Lehmann's bounds on two ¹A₁ levels of Be₂Li⁹⁺ (equilateral triangle, R = 0.5 bohr)

Two electrons move in the continuum around fixed nuclei: Be(1), Be(2) and Li form an equilateral triangle of side R, where R = 0.5. In atomic units Ĥ = h₁ + h₂ + 1/r₁₂, with h = −∇²/2 − 4/r_Be(1) − 4/r_Be(2) − 3/r_Li. Energies omit the nuclear repulsion, 2·12/0.5 + 16/0.5 = 80. The point group is C2v, with Be(1) at (0, 0.25, −0.12), Be(2) at (0, −0.25, −0.12) and Li at (0, 0, 0.31). In the sector ¹A₁ (totally symmetric), the levels are E₀ ≤ E₁ ≤ …, with each multiplet counted once. Enclose the lowest few together.

Energy bounds are rounded outwards (lower ones and ρ down, upper ones up), and certified gaps are rounded up. The height above E₀ and its percentage come from the printed bounds.

The states of h below −2.78 are counted by the eigenvalues above 1 of its Birman–Schwinger kernel. Expanding that in 1950 Sturmians, with a bound on the rest, shows that eigenvalue number 31 is at most 0.955, so there are only 30: 13×a₁ + 7×b₂ + 7×b₁ + 3×a₂. Gaussian orbitals |i⟩ approximate those, and 4×a₁ + 2×b₂ + a₂ + 2×b₁ more allow for correlation. Bounds on their residuals prove h ≥ Σ eᵢ|i⟩⟨i| − 2.78(1 − P), where P projects on all 39. These are the main ones used below, with their radius about the centre of charge, their mean inverse distance from each kind of centre (which shows where they sit) and their e:

orbital | √⟨r²⟩ | ⟨1/r_Be(1)⟩ | ⟨1/r_Li⟩ | e
1a₁ | 0.370 | 3.32 | 2.67 | −24.598
1b₂ | 0.506 | 3.15 | 1.84 | −15.969
2a₁ | 0.553 | 2.07 | 3.25 | −14.393
3a₁ | 0.95 | 1.41 | 1.29 | −9.231
4a₁ | 0.96 | 1.38 | 1.35 | −7.250
5a₁ | 1.1 | 1.13 | 1.14 | −6.421
6a₁ | 1.3 | 0.99 | 1.21 | −6.265

Without repulsion a configuration has its bare energy, the sum of its e. A state with an electron outside P is only known to lie above −24.598 − 2.78 = −27.378, a ceiling on every bound from these orbitals. Bazley's projection restores part of the repulsion: by Cauchy–Schwarz, 1/r₁₂ is at least the operator that is (Q r₁₂ Q)⁻¹ on a set Q of configurations and 0 elsewhere, so that replacement lowers every level.

Alone in Q, a configuration is lifted by 1/⟨r₁₂⟩, which is less than its true ⟨1/r₁₂⟩, while the others stay at their bare energies. The lowest few are:

sector | configuration | bare | ⟨r₁₂⟩ | bare + 1/⟨r₁₂⟩ | ⟨1/r₁₂⟩
¹A₁ | (1a₁)² | −24.598 − 24.598 = −49.196 | 0.4772 | −47.10 | 2.72
¹A₁ | 1a₁ 2a₁ | −24.598 − 14.393 = −38.991 | 0.5457 | −37.16 | 2.43
¹A₁ | 1a₁ 3a₁ | −24.598 − 9.231 = −33.829 | 0.9389 | −32.76 | 1.47
¹A₁ | (1b₂)² | −15.969 − 15.969 = −31.938 | 0.6357 | −30.36 | 2.21
¹A₁ | 1a₁ 4a₁ | −24.598 − 7.250 = −31.848 | 0.9462 | −30.79 | 1.36
¹A₁ | 1a₁ 5a₁ | −24.598 − 6.421 = −31.019 | 1.059 | −30.07 | 1.15
¹A₁ | 1a₁ 6a₁ | −24.598 − 6.265 = −30.863 | 1.273 | −30.08 | 1.05

That projection supplies a ρ ≤ Eₙ. Take the lowest n Ritz functions ψ of K correlated Gaussians, with upper bounds λ and residuals r = (Ĥ − λ)ψ. If their matrix of (Ĥ − x)(Ĥ − ρ) has k negative eigenvalues, then at least k levels lie between x and ρ, so Eₙ₋ₖ > x. That is Lehmann's bound. Even with half its kinetic energy, h is certified to stay above −33. So with T the electrons' kinetic energy and any s > 0, Ĥ + c ≥ (T + s)/2 for c = 66 + s/2. Dividing the product by Ĥ + c gives a weighted bound, in which (ρ + c)μ takes the place of ‖r‖² when x is near λ, for a certified μ ≥ 2⟨r|(T + s)⁻¹|r⟩. For comparison, "one by one" estimates the gap from applying that to single functions from the top down, each taking as its ρ the better of the result for the level above and Bazley's bound on it.

¹A₁ has 17·18/2 (a₁⊗a₁) + 9·10/2 (b₂⊗b₂) + 9·10/2 (b₁⊗b₁) + 4·5/2 (a₂⊗a₂) = 253 configurations. With Q made from the lowest orbitals:

orbitals | size of Q | E₀ ≥ | E₁ ≥ | E₂ ≥
1 | 1 | −47.101 | −38.991 | −33.829
2 | 2 | −47.040 | −38.991 | −33.829
3 | 4 | −47.003 | −37.138 | −33.829
4 | 5 | −46.991 | −37.138 | −33.829
6 | 12 | −46.935 | −37.118 | −32.707
9 | 18 | −46.923 | −37.102 | −32.695
13 | 34 | −46.911 | −37.039 | −32.688
30 | 153 | −46.882 | −37.009 | −32.623
34 | 187 | −46.866 | −36.954 | −32.621
39 | 253 | −46.713 | −36.818 | −32.495

Take n = 2, ρ = −32.5, s = 10 and c = 71. In brackets is each Ritz value's gap to its weighted lower bound, with both rounded outwards:

K | λ₀ | λ₁ | seconds
8 | −46.367 (1.102) | −36.415 (4.262) | 0.2
16 | −46.520 (0.252) | −36.588 (1.492) | 0.4
32 | −46.547 (0.071) | −36.650 (0.303) | 1.0
64 | −46.555 (0.012) | −36.662 (0.056) | 3.1
128 | −46.5564 (0.0016) | −36.6644 (0.0072) | 11
256 | −46.55660 (0.00017) | −36.66474 (0.00081) | 40

At K = 256, the certified gaps compare with the estimates from the matrix's diagonal alone:

level | ‖r‖²/(ρ − λ) | unweighted gap | μ(ρ + c)/(ρ − λ) | weighted gap | one by one
E₀ | 2.58/14.05660 ≈ 0.18 | 0.19 | 5.67×10⁻⁵·38.5/14.05660 ≈ 0.00016 | 0.00017 | 0.00020
E₁ | 3.12/4.16474 ≈ 0.75 | 0.75 | 8.75×10⁻⁵·38.5/4.16474 ≈ 0.00081 | 0.00081 | 0.00081

level | leading configurations (uncertified) | best enclosure | height above E₀
E₀ | (1a₁)² over 99% | [−46.55677, −46.55660] | —
E₁ | 1a₁ 2a₁ 99% | [−36.66555, −36.66474] | [9.89105, 9.89203] (±0.0050%)